Foreseeing from small pieces where a 2-RDM bound needs help: two C–H σ bonds and one Si–C σ bond of silirane with its C2–H7 bond stretched to 1.55 Å

Silirane (C₂H₆Si, SMILES C1C[SiH2]1, with its heavy atoms numbered from the left), with its C2–H7 bond stretched from 1.08 to 1.55 Å. Bond lengths in Å: C2–Si 1.88; C2–H6 1.08. We keep 6 electrons in 6 localized RHF/cc-pVDZ orbitals, and freeze the other 26. Filled in the mean field: 1 = σ(C2–H6), 2 = σ(C2–Si), 3 = σ(C2–H7). Empty: 4 = σ*(C2–H7), 5 = σ*(C2–Si), 6 = σ*(C2–H6).

H = Σ h_pq E_pq + ½ Σ (pq|rs)(E_pq E_rs − δ_qr E_ps), where E_pq = a_p†a_q + b_p†b_q, and a and b annihilate up and down electrons. Our bounds are for this finite model, defined by these rounded integrals, with h_pq = h_qp, (pq|rs) = (qp|rs) = (rs|pq) and all others zero. Repulsion integrals under 15 were replaced by their mean field. All energies are in millihartree.
h11 = −2851, h22 = −2542, h33 = −2397, h44 = −2095, h55 = −1724, h66 = −1957, h12 = −141, h13 = −94, h14 = −54, h15 = −45, h16 = −295, h23 = −91, h24 = −43, h25 = −457, h26 = −48, h34 = −388, h35 = −1, h36 = −53, h45 = 16, h46 = 16, h56 = −5
(11|11) = 701, (11|22) = 393, (11|33) = 356, (11|44) = 396, (11|55) = 342, (11|66) = 641, (22|22) = 566, (22|33) = 348, (22|44) = 377, (22|55) = 454, (22|66) = 397, (33|33) = 540, (33|44) = 531, (33|55) = 301, (33|66) = 359, (44|44) = 566, (44|55) = 328, (44|66) = 400, (55|55) = 417, (55|66) = 346, (66|66) = 642
(12|12) = 19, (13|13) = 15, (14|14) = 23, (15|15) = 16, (16|16) = 152, (23|23) = 18, (24|24) = 19, (25|25) = 105, (26|26) = 19, (34|34) = 156, (36|36) = 15, (45|45) = 15, (46|46) = 21, (56|56) = 16
(11|12) = 18, (11|25) = 108, (11|26) = 24, (11|34) = 111, (11|35) = −17, (11|36) = 27, (11|45) = −28, (22|12) = 24, (22|15) = 22, (22|16) = 84, (22|25) = 75, (22|34) = 100, (22|35) = 17, (22|46) = −24, (33|13) = 23, (33|14) = 27, (33|16) = 71, (33|23) = 28, (33|24) = 21, (33|25) = 83, (33|56) = −19, (44|13) = 19, (44|14) = 22, (44|16) = 92, (44|23) = 23, (44|24) = 17, (44|25) = 103, (44|56) = −19, (55|16) = 74, (55|25) = 42, (55|34) = 85, (55|46) = −17, (66|25) = 113, (66|26) = 17, (66|34) = 115, (66|36) = 21, (66|45) = −22
(12|26) = 15, (13|14) = 18, (14|46) = 18, (16|25) = 43, (16|34) = 42, (23|24) = 17, (25|34) = 45, (26|56) = 15, (36|46) = 16

We want to raise a lower bound on the energy E of the lowest singlet. In a large molecule, trying every condition would be too slow. Can small pieces of it, as in the method of increments, tell us which to add? The variational 2-RDM (two-electron reduced density matrix) lower bound, or bootstrap, is a semidefinite program. Its unknowns are the one- and two-body moments (expectation values), and it minimizes ⟨H⟩ under conditions that the true state meets. The moments that it finds, the minimizer, need not be those of any state. They can be taken real, and averaged over spin rotations. We start with the sum rules ⟨N⟩ = 6, ⟨E_pq N⟩ = 6⟨E_pq⟩ and ⟨S²⟩ = 0, and with ⟨O†O⟩ ≥ 0 for every O that removes two electrons (the P condition), adds two (Q) or moves one (G). At each step we try several further conditions, and keep the cheapest that gains at least three quarters as much as the best.

For orbital 1, say, α1 = a1†a1, β1 = b1†b1, α1′ = 1 − α1, n1 = E11, m1 = 2 − n1, S1 is its spin, and s1 and d1 project on single and double occupation. A configuration lists the number of electrons in each orbital. The upper bound comes from a trial state, here the lowest singlet eigenvector, at −9548.176. Its main configurations, with their weights rounded down, are 222000 95.3%, 220200 2.5%, 202020 0.72%, 022002 0.65%, 211110 0.24%, 112011 0.14%. Numbers are computed in floating point unless they are called proved. Proved bounds are rounded outwards. Unproved energies and gains can be off by 1 in their last digit, as we round them so that they add up. Working uses the printed numbers, an expectation value given without working uses the unrounded moments, and a 0 may be a small number rounded.

We group each empty orbital with the filled one with which it has the largest exchange integral (pq|pq), which gives {1,6}, {2,5} and {3,4}. A piece is a few of these groups, with the other orbitals frozen at their mean-field occupations. P, Q and G are exact for two electrons or two holes, so the error starts with pairs of groups. We compare them with the lowest singlet of each such piece that has two to four empty orbitals.
piece | filled orbitals | largest integral that excites both | gap
{1,2,5,6} | σ(C2–H6) and σ(C2–Si) | (16|25) = 43 | 0.574
{1,3,4,6} | σ(C2–H6) and σ(C2–H7) | (16|34) = 42 | 0.750
{2,3,4,5} | σ(C2–Si) and σ(C2–H7) | (25|34) = 45 | 0.886
If these errors simply added, the whole bound's would be 2.210.

Step 1. P, Q and G give −9551.023, which leaves a gap of 2.847. We show a few of the moments, rounded, in units of 10⁻⁴. We mostly pick ones that differ a lot from the trial state's, or that a test below depends on.
moment | meaning | trial state | minimizer
d4 | σ*(C2–H7) doubly occupied | 267 | 284
m1n6 | holes in σ(C2–H6) times electrons in σ*(C2–H6) | 306 | 357
m3n5 | holes in σ(C2–H7) times electrons in σ*(C2–Si) | 42 | 236
n4n5 | electrons in σ*(C2–H7) times electrons in σ*(C2–Si) | 41 | 231
S4·S5 | spin correlation of σ*(C2–H7) and σ*(C2–Si) | 1 | 13
E21² | a pair from σ(C2–H6) to σ(C2–Si) | 30 | 81
E61² | a pair from σ(C2–H6) to σ*(C2–H6) | −1652 | −1719
Against the trial state, the minimizer changes the terms of H that move no electrons by +4.04. Among the others, it saves most on moving a pair from σ(C2–H6) to σ*(C2–H6) (−1.02), then two electrons from σ(C2–Si) and σ(C2–H7) to σ*(C2–H7) and σ*(C2–Si) (−0.96), then a pair from σ(C2–Si) to σ*(C2–Si) (−0.82).
With K = n4 + n5 + n6 electrons excited, ⟨K(K − 1)⟩/⟨K⟩ would be 1 for double excitations alone. It is 1.06 in the trial state and 1.73 in the minimizer, whose excitations come in larger bunches.

To find the numbered tests, we scan thousands of simple inequalities at the minimizer, and pick a few that it breaks, favouring short ones with a large estimated gain.

Erdahl's T1 condition is ⟨O†O + OO†⟩ ≥ 0 for any sum O of products of three annihilators. The three-body terms cancel.
(1) This tests the amplitude for moving a pair from σ(C2–H6) to σ(C2–Si) with the T1 operators u = a1b1a6, v = a2b2a6 and w = a3b3a6, writing (u,v) for ⟨u†v + vu†⟩.
(u,u) = ⟨α1β1α6 + α1′β1′α6′⟩ = ⟨α6 + α1′β1′ − α1′α6 − β1′α6⟩ = 95 + 86 − 94 − 84 = 3
(v,v) = ⟨α2β2α6 + α2′β2′α6′⟩ = ⟨α6 + α2′β2′ − α2′α6 − β2′α6⟩ = 95 + 95 − 22 − 23 = 145
(w,w) = ⟨α3β3α6 + α3′β3′α6′⟩ = ⟨α6 + α3′β3′ − α3′α6 − β3′α6⟩ = 95 + 278 − 27 − 24 = 322
(u,v) = ⟨a2†b2†b1a1⟩ = 41
(u,w) = ⟨a3†b3†b1a1⟩ = 60
(v,w) = ⟨a3†b3†b2a2⟩ = 29
For O = 9u − 2v − w, (O,O) = 81(3) + 4(145) + 322 − 36(41) − 18(60) + 4(29) = −1295, which is impossible. The trial state gives 323.

(2) W = S3·S4 − S4·S5 vanishes unless σ*(C2–H7) has an unpaired electron. If only orbital 3 has one too, W ≥ −¾, and if only 5 has, W ≥ −¼. If both have, W is 0 in the quartet and ±½√3 in the doublets. So, rounding down, W ≥ −⅞ s4.
⟨⅞ s4 + S3·S4 − S4·S5⟩ = ⅞(28) + (−22) − 13 = −10.5, which is impossible. The trial state gives 5.5.

T2 is like T1, but for products of a creator followed by two annihilators. Braces limit O to some orbitals. Doublet or quartet limits O to that spin. We can ask that a few orbitals have a positive reduced density matrix, with only the electron numbers and spins that the other orbitals can complete. Its higher moments are new unknowns, shared with any other condition on those orbitals.
A condition's cost is its number of Lagrange multipliers: one for an equation or inequality, and r(r + 1)/2 for each spin block with r rows, which makes 2034 for P, Q and G. Its gain is the rise in the bound when we add it and solve again. Its gain in its piece is defined in the same way, for the piece made of its own orbitals, with the conditions kept so far that lie there.
condition | cost | gain in its piece | gain
T1 on {1,3,4,6} | 220 | 0.687 | 0.598
T1 on {2,3,4,5} | 220 | 0.722 | 0.657
quartet T2 on {1,2,5,6} | 300 | 0.529 | 0.538
quartet T2 on {1,3,4,6} | 300 | 0.687 | 0.616
quartet T2 on {2,3,4,5} | 300 | 0.722 | 0.654
density matrix of {1,2,5,6} | 860 | 0.574 | 0.987
We keep the density matrix of {1,2,5,6}, and the gap falls to 1.860.

Step 2. The unit is now 10⁻⁵.
moment | meaning | trial state | minimizer
m2n5 | holes in σ(C2–Si) times electrons in σ*(C2–Si) | 3511 | 3930
m3n4 | holes in σ(C2–H7) times electrons in σ*(C2–H7) | 10948 | 11444
m3n5 | holes in σ(C2–H7) times electrons in σ*(C2–Si) | 421 | 2238
n4n5 | electrons in σ*(C2–H7) times electrons in σ*(C2–Si) | 407 | 2236
E41E63 | electrons from σ(C2–H6) to σ*(C2–H7) and from σ(C2–H7) to σ*(C2–H6) | 3709 | 5642
⟨K(K − 1)⟩/⟨K⟩ is 1.50, against 1.06 in the trial state.

The negative eigenvalues of the whole T1 matrix, over spin orbitals, add up to −6442 in those units, with most weight on products of the orbitals 235 (13%), 234 (10%), 146 (10%) and 345 (6%). Those of T2 add up to −30372, led by 4†35 (6%), 4†34 (5%), 3†24 (4%) and 3†16 (4%).

(3) X = α2′ + α3′ − α5 takes integer values, so X(X − 1) ≥ 0.
⟨½X(X − 1)⟩ = ⟨α5 + α2′α3′ − α2′α5 − α3′α5⟩ = 1125 + 525 − 1088 − 620 = −58, which is impossible. The trial state gives 14.4.

(4) This tests the amplitude for moving a pair from σ(C2–H6) to σ(C2–H7) with the T1 operators u = a3b3a4 and v = a1b1a4.
(u,u) = ⟨α3β3α4 + α3′β3′α4′⟩ = ⟨α4 + α3′β3′ − α3′α4 − β3′α4⟩ = 2972 + 2750 − 2940 − 2782 = 0
(v,v) = ⟨α1β1α4 + α1′β1′α4′⟩ = ⟨α4 + α1′β1′ − α1′α4 − β1′α4⟩ = 2972 + 780 − 237 − 219 = 3296
(u,v) = ⟨a3†b3†b1a1⟩ = 502
For O = 8u − v, (O,O) = 64(0) + 3296 − 16(502) = −4736, which is impossible. The trial state gives 2099.

condition | cost | gain in its piece | gain
T1 on {1,2,5,6} | 220 | 0.000 | 0.000
T1 on {1,3,4,6} | 220 | 0.687 | 0.318
T1 on {2,3,4,5} | 220 | 0.722 | 0.412
quartet T2 on {1,3,4,6} | 300 | 0.687 | 0.328
quartet T2 on {2,3,4,5} | 300 | 0.722 | 0.443
density matrix of {2,3,4,5} | 860 | 0.886 | 0.626
We keep the density matrix of {2,3,4,5}, and the gap falls to 1.234.

Step 3.
moment | meaning | trial state | minimizer
m1m3 | holes in σ(C2–H6) times holes in σ(C2–H7) | 250 | 851
m1n6 | holes in σ(C2–H6) times electrons in σ*(C2–H6) | 3060 | 3317
n4n6 | electrons in σ*(C2–H7) times electrons in σ*(C2–H6) | 238 | 820
E31² | a pair from σ(C2–H6) to σ(C2–H7) | 435 | 1076
E41E63 | electrons from σ(C2–H6) to σ*(C2–H7) and from σ(C2–H7) to σ*(C2–H6) | 3709 | 6053

(5) This tests the amplitude for moving a pair from σ(C2–H6) to σ(C2–H7) with the T1 operators u = a1b1a6, v = a2b2a6 and w = a3b3a6.
(u,u) = ⟨α1β1α6 + α1′β1′α6′⟩ = ⟨α6 + α1′β1′ − α1′α6 − β1′α6⟩ = 915 + 774 − 897 − 761 = 31
(v,v) = ⟨α2β2α6 + α2′β2′α6′⟩ = ⟨α6 + α2′β2′ − α2′α6 − β2′α6⟩ = 915 + 829 − 70 − 64 = 1610
(w,w) = ⟨α3β3α6 + α3′β3′α6′⟩ = ⟨α6 + α3′β3′ − α3′α6 − β3′α6⟩ = 915 + 2719 − 231 − 189 = 3214
(u,v) = ⟨a2†b2†b1a1⟩ = 171
(u,w) = ⟨a3†b3†b1a1⟩ = 538
(v,w) = ⟨a3†b3†b2a2⟩ = 173
For O = 9u − v − w, (O,O) = 81(31) + 1610 + 3214 − 18(171) − 18(538) + 2(173) = −5081, which is impossible. The trial state gives 1035.

T2′ extends T2 by letting each of its two squares add its own single annihilators, on any of the same orbitals, to O.
condition | cost | gain in its piece | gain
T1 on {1,2,5,6} | 220 | 0.000 | 0.000
T1 on {1,3,4,6} | 220 | 0.687 | 0.337
quartet T2 on {1,2,5,6} | 300 | 0.000 | 0.000
quartet T2 on {2,3,4,5} | 300 | 0.000 | 0.000
T2′ on {1,3,4,6} | 2928 | 0.749 | 0.443
T2′ on {2,3,4,5} | 2928 | 0.000 | 0.000
The last addition has cut the gain of quartet T2 on {2,3,4,5} from 0.443 to 0.000. We keep T1 on {1,3,4,6}, and the gap falls to 0.897.

Step 4. The unit is now 10⁻⁴.
moment | meaning | trial state | minimizer
m2 | holes in σ(C2–Si) | 202 | 215
n4 | electrons in σ*(C2–H7) | 574 | 588
n5 | electrons in σ*(C2–Si) | 201 | 212
E43² | a pair from σ(C2–H7) to σ*(C2–H7) | −3190 | −3218
E41E63 | electrons from σ(C2–H6) to σ*(C2–H7) and from σ(C2–H7) to σ*(C2–H6) | 371 | 445
Against the trial state, the minimizer changes the terms of H that move no electrons by +2.01. Among the others, it saves most on moving two electrons from σ(C2–H6) and σ(C2–H7) to σ*(C2–H7) and σ*(C2–H6) (−0.52), then a pair from σ(C2–H7) to σ*(C2–H7) (−0.45), then two electrons from σ(C2–Si) and σ(C2–H7) to σ*(C2–H7) and σ*(C2–Si) (−0.41).

The negative eigenvalues of T1 add up to −101, led by 234 (10%), 156 (9%), 134 (7%) and 126 (7%). Those of T2 add up to −385, led by 4†34 (5%), 1†34 (5%), 3†34 (5%) and 6†34 (4%).

condition | cost | gain in its piece | gain
T1 on {2,3,4,5} | 220 | 0.000 | 0.000
quartet T2 on {1,3,4,6} | 300 | 0.000 | 0.058
T2′ on {1,2,5,6} | 2928 | 0.000 | 0.000
T2′ on {1,3,4,6} | 2928 | 0.062 | 0.106
We keep T2′ on {1,3,4,6}, and the gap falls to 0.791.

In one more step we solve with 4 conditions, but find none that narrows the gap, so we stop.

At three of the four steps, a condition with the largest gain in its piece also gained most in the whole. These four additions cost 4868. Leaving out each addition in turn would lose 0.626, 0.670, 0.000 and 0.106. So T1 on {1,3,4,6} could now be dropped. For comparison, P, Q and G would leave 0.677 with all of T1 at a cost of 2695, or 0.073 with all of T2′ at a cost of 30201.

For the conditions that we kept, the Lagrange multipliers write H as a constant plus terms with nonnegative expectation values (a sum-of-squares certificate, too long to print). Rounding them and the trial state, checking in exact arithmetic and rounding the result outwards proves −9548.968 ≤ E ≤ −9548.175.
Evaluating the certificate in the trial state shows where the remaining gap is, rounded so as to add up: 0.041 in P, 0.059 in Q, 0.388 in G, 0.085 in the density matrix of {1,2,5,6}, 0.103 in the density matrix of {2,3,4,5} and 0.115 in T2′ on {1,3,4,6}. The other condition has under 0.001.